Proving Temple's hypothesis for ¹Σ⁺, ³Σ⁺ and ³Π in BeH₃⁵⁺ (line with spacings R, 2R and R, R = 1.25 bohr)

Two electrons move in the continuum around fixed nuclei: Be, H(1), H(2) and H(3) lie on a line in that order, with spacings R, 2R and R, where R = 1.25. In atomic units Ĥ = h₁ + h₂ + 1/r₁₂, with h = −∇²/2 − 4/r_Be − 1/r_H(1) − 1/r_H(2) − 1/r_H(3). Energies omit the nuclear repulsion, 1/1.25 + 4/1.25 + 1/2.5 + 1/3.75 + 4/3.75 + 4/5 ≈ 6.533. The point group is C∞v, of whose rotations about the z axis only multiples of 45° are used to sort the states. In each of the sectors ¹Σ⁺ (totally symmetric), ³Σ⁺ and ³Π (transforming like x), the levels are E₀ ≤ E₁ ≤ …, with each multiplet counted once. How much repulsion must a bound on E₁ keep for Temple's inequality to bound E₀?

Bounds are rounded outwards (lower ones and ρ down, upper ones up). Gaps and widths come from the printed numbers, and the gaps are rounded up.

For a normalized ψ of K symmetrized correlated Gaussians, λ = ⟨Ĥ⟩ is an upper bound and r = (Ĥ − λ)ψ is the residual. If λ < ρ ≤ E₁, then (Ĥ − E₀)(Ĥ − ρ) ≥ 0, which gives Temple's E₀ ≥ λ − ‖r‖²/(ρ − λ). Even with half its kinetic energy, h is certified to stay above −19.8. So with T the electrons' kinetic energy and any s > 0, Ĥ + c ≥ (T + s)/2 for c = 39.6 + s/2. Dividing the product by Ĥ + c discounts the residual's short wavelengths, and gives the weighted bound E₀ ≥ λ − μ(ρ + c)/(ρ − λ) for a certified μ ≥ 2⟨r|(T + s)⁻¹|r⟩. Both norms are rounded up far enough to cover the rounding of λ.

The states of h below −1.07 are counted by the eigenvalues above 1 of its Birman–Schwinger kernel. Expanding that in 2024 Sturmians, with a bound on the rest, shows that eigenvalue number 32 is at most 0.986, so there are only 31: 11×σ + 6×π + 3×δ + φ. Gaussian orbitals |i⟩ approximate those, and 2×π + 5×σ + δ more, marked °, allow for correlation. Bounds on their residuals prove h ≥ Σ eᵢ|i⟩⟨i| − 1.07(1 − P), where P projects on all 42. These are the main ones used below, with their radius about the centre of charge, their mean inverse distance from each kind of centre (which shows where they sit) and their e:

orbital | √⟨r²⟩ | ⟨1/r_Be⟩ | ⟨1/r_H(1)⟩ | ⟨1/r_H(2)⟩ | ⟨1/r_H(3)⟩ | e
1σ | 1.48 | 4.00 | 0.81 | 0.27 | 0.20 | −9.285
2σ | 1.09 | 1.02 | 1.52 | 0.36 | 0.25 | −3.862
1π | 1.78 | 1.04 | 0.71 | 0.27 | 0.21 | −3.140
3σ | 2.38 | 1.05 | 0.51 | 0.23 | 0.18 | −2.897
4σ | 2.6 | 0.32 | 0.43 | 1.16 | 0.79 | −2.689
5σ | 2.4 | 0.56 | 0.65 | 0.58 | 0.63 | −2.159
2π | 2.2 | 0.52 | 0.58 | 0.39 | 0.28 | −2.009
3π | 3.2 | 0.49 | 0.43 | 0.25 | 0.20 | −1.650
4π | 3.2 | 0.36 | 0.36 | 0.47 | 0.41 | −1.545
9σ | 3.5 | 0.36 | 0.38 | 0.38 | 0.40 | −1.355
5π | 4.0 | 0.32 | 0.34 | 0.27 | 0.22 | −1.219
6π | 3.9 | 0.31 | 0.31 | 0.35 | 0.37 | −1.115
14σ° | 2.1 | 1.65 | 0.75 | 0.39 | 0.29 | −0.333
8π° | 2.0 | 1.82 | 0.73 | 0.27 | 0.21 | −0.208

Without repulsion a configuration has its bare energy, the sum of its e. A state with an electron outside P is only known to lie above −9.285 − 1.07 = −10.355, a ceiling on every bound from these orbitals. Bazley's projection restores part of the repulsion: by Cauchy–Schwarz, 1/r₁₂ is at least the operator that is (Q r₁₂ Q)⁻¹ on a set Q of configurations and 0 elsewhere, so that replacement lowers every level. A bound is set either by an eigenvalue of the matrix inside Q or by something left outside. Q starts from the lowest two configurations. Each later step adds the lowest one outside if that holds the bound down, and otherwise the one that gains most at that step. The first few give a certificate: with their bare energies D on a diagonal and a rounded matrix M ≥ Q r₁₂ Q, completing squares in D + M⁻¹ − x leaves as many negative ones as there are eigenvalues below x. That is done with the exact M⁻¹ and shown rounded, without terms under 0.0005, and rounding M and x can leave it a little below the table's row for the same configurations. The conclusions use each table's last row, and not these short certificates. Each table also shows how far below λ the two bounds on E₀ fall with that ρ, rounded up.

¹Σ⁺ has 16·17/2 (σ⊗σ) + 8·9/2 (π⊗π) + 4·5/2 (δ⊗δ) + 1·2/2 (φ⊗φ) = 183 configurations. With K = 128 (8.9 s), λ = −16.2059439, ‖r‖² = 1.24, s = 10, c = 44.6 and μ = 1.71×10⁻⁶.

added to Q | its bare energy | ρ set by | ρ | ρ − λ | Temple gap | weighted gap
nothing |  | 1σ 2σ | −13.147 | 3.0589439 | 0.406 | 0.0000176
(1σ)² | −9.285 − 9.285 = −18.570 | 1σ 2σ | −13.147 | 3.0589439 | 0.406 | 0.0000176
1σ 2σ | −9.285 − 3.862 = −13.147 | Q's matrix | −12.363 | 3.8429439 | 0.323 | 0.0000144
1σ 5σ | −9.285 − 2.159 = −11.444 | Q's matrix | −12.350 | 3.8559439 | 0.322 | 0.0000144
1σ 4σ | −9.285 − 2.689 = −11.974 | Q's matrix | −12.340 | 3.8659439 | 0.321 | 0.0000143
1σ 14σ° | −9.285 − 0.333 = −9.618 | Q's matrix | −12.333 | 3.8729439 | 0.321 | 0.0000143
1σ 9σ | −9.285 − 1.355 = −10.640 | Q's matrix | −12.324 | 3.8819439 | 0.320 | 0.0000143
all 183 |  | Q's matrix | −12.249 | 3.9569439 | 0.314 | 0.0000140

Dropping the repulsion already gives ρ > λ. For the first three, with x = −12.351:

rows of M | rows of M⁻¹, to four decimals | diagonal of D + M⁻¹ − x
0.548  −0.104  −0.039 | 1.8574  0.1568  0.0400 | −4.3616
−0.104  1.304  −0.282 | 0.1568  0.7965  0.0791 | 0.0005
−0.039  −0.282  2.917 | 0.0400  0.0791  0.3510 | 1.2580

The quadratic form is about −4.362(v₁ − 0.036v₂ − 0.009v₃)² + 1.258(v₃ + 0.064v₂)² + 0.0010v₂². Outside Q nothing is below 1σ 3σ at −12.182, so E₁ ≥ −12.351, against the table's −12.350.

³Σ⁺ has 16·15/2 (σ⊗σ) + 8·7/2 (π⊗π) + 4·3/2 (δ⊗δ) = 154 configurations. With K = 256 (33 s), λ = −12.315229, ‖r‖² = 0.910, s = 10, c = 44.6 and μ = 6.71×10⁻⁶.

added to Q | its bare energy | ρ set by | ρ | ρ − λ | Temple gap | weighted gap
nothing |  | 1σ 3σ | −12.182 | 0.133229 | 6.84 | 0.001633
1σ 2σ | −9.285 − 3.862 = −13.147 | 1σ 3σ | −12.182 | 0.133229 | 6.84 | 0.001633
1σ 3σ | −9.285 − 2.897 = −12.182 | 1σ 4σ | −11.974 | 0.341229 | 2.67 | 0.000642
1σ 4σ | −9.285 − 2.689 = −11.974 | Q's matrix | −11.705 | 0.610229 | 1.50 | 0.000362
1σ 5σ | −9.285 − 2.159 = −11.444 | Q's matrix | −11.694 | 0.621229 | 1.47 | 0.000356
1σ 9σ | −9.285 − 1.355 = −10.640 | Q's matrix | −11.693 | 0.622229 | 1.47 | 0.000355
1σ 14σ° | −9.285 − 0.333 = −9.618 | Q's matrix | −11.693 | 0.622229 | 1.47 | 0.000355
all 154 |  | Q's matrix | −11.689 | 0.626229 | 1.46 | 0.000353

Dropping the repulsion already gives ρ > λ. For the first three, with x = −11.705:

rows of M | rows of M⁻¹, to four decimals | diagonal of D + M⁻¹ − x
1.360  −0.105  −0.222 | 0.7460  0.0501  0.0420 | −0.6960
−0.105  1.434  0.155 | 0.0501  0.7038  −0.0260 | 0.2268
−0.222  0.155  3.762 | 0.0420  −0.0260  0.2694 | 0.0004

The quadratic form is about −0.696(v₁ − 0.072v₂ − 0.060v₃)² + 0.230(v₂ − 0.100v₃)² + 0.0006v₃². Outside Q nothing is below 1σ 5σ at −11.444, so E₁ ≥ −11.705.

³Π has 16·8 (σ⊗π) + 8·4 (π⊗δ) + 4·1 (δ⊗φ) = 164 configurations. With K = 256 (49 s), λ = −11.542015, ‖r‖² = 1.44, s = 10, c = 44.6 and μ = 1.28×10⁻⁵. This ψ also reaches ³Φ, which Bazley's bound puts above −10.355.

added to Q | its bare energy | ρ set by | ρ | ρ − λ | Temple gap | weighted gap
nothing |  | 1σ 2π | −11.294 | 0.248015 | 5.81 | 0.001719
1σ 1π | −9.285 − 3.140 = −12.425 | 1σ 2π | −11.294 | 0.248015 | 5.81 | 0.001719
1σ 2π | −9.285 − 2.009 = −11.294 | 1σ 3π | −10.935 | 0.607015 | 2.38 | 0.000710
1σ 3π | −9.285 − 1.650 = −10.935 | Q's matrix | −10.875 | 0.667015 | 2.16 | 0.000648
1σ 8π° | −9.285 − 0.208 = −9.493 | Q's matrix | −10.869 | 0.673015 | 2.14 | 0.000642
1σ 5π | −9.285 − 1.219 = −10.504 | Q's matrix | −10.864 | 0.678015 | 2.13 | 0.000637
1σ 6π | −9.285 − 1.115 = −10.400 | Q's matrix | −10.861 | 0.681015 | 2.12 | 0.000635
all 164 |  | Q's matrix | −10.852 | 0.690015 | 2.09 | 0.000627

Dropping the repulsion already gives ρ > λ. For the first three, with x = −10.876:

rows of M | rows of M⁻¹, to four decimals | diagonal of D + M⁻¹ − x
1.285  −0.246  0.267 | 0.8058  0.0685  −0.0696 | −0.7432
−0.246  2.474  −0.414 | 0.0685  0.4207  0.0581 | 0.0027
0.267  −0.414  2.683 | −0.0696  0.0581  0.3886 | 0.3296

The quadratic form is about −0.743(v₁ − 0.092v₂ + 0.094v₃)² + 0.336(v₃ + 0.154v₂)² + 0.0011v₂². Outside Q nothing is below 1σ 4π at −10.830, so E₁ ≥ −10.876, against the table's −10.875.

Below, E₀ is enclosed by λ and the smallest gap. Separate Ritz calculations bound E₁ from above. The width of E₀'s enclosure is given relative to the ionization energy (the ion's ground energy, from a separate trial function, less this level's upper bound: −9.272 + 16.205 = 6.933 for ¹Σ⁺, −9.272 + 12.315 = 3.043 for ³Σ⁺, −9.272 + 11.542 = 2.270 for ³Π).

sector | leading configurations of E₀ → E₁ (uncertified) | E₀ | width | E₁ | E₁ − E₀
¹Σ⁺ | (1σ)² (98%) → 1σ 2σ (92%) | [−16.2059579, −16.2059439] | 0.00020% | [−12.249, −12.197] | [3.956, 4.009]
³Σ⁺ | 1σ 2σ (96%) → 1σ 4σ (95%) | [−12.315582, −12.315229] | 0.012% | [−11.689, −11.670] | [0.626, 0.646]
³Π | 1σ 1π (95%) → 1σ 2π (83%) | [−11.542642, −11.542015] | 0.028% | [−10.852, −10.829] | [0.690, 0.714]

The second Ritz value of ψ's Gaussians, −12.152 in ¹Σ⁺, is above E₁ and would be a false ρ. The lowest triplet is ³Σ⁺, as the same methods give ³Π ≥ −11.542642, ³Δ ≥ −10.596 and at least −10.355 in every other sector.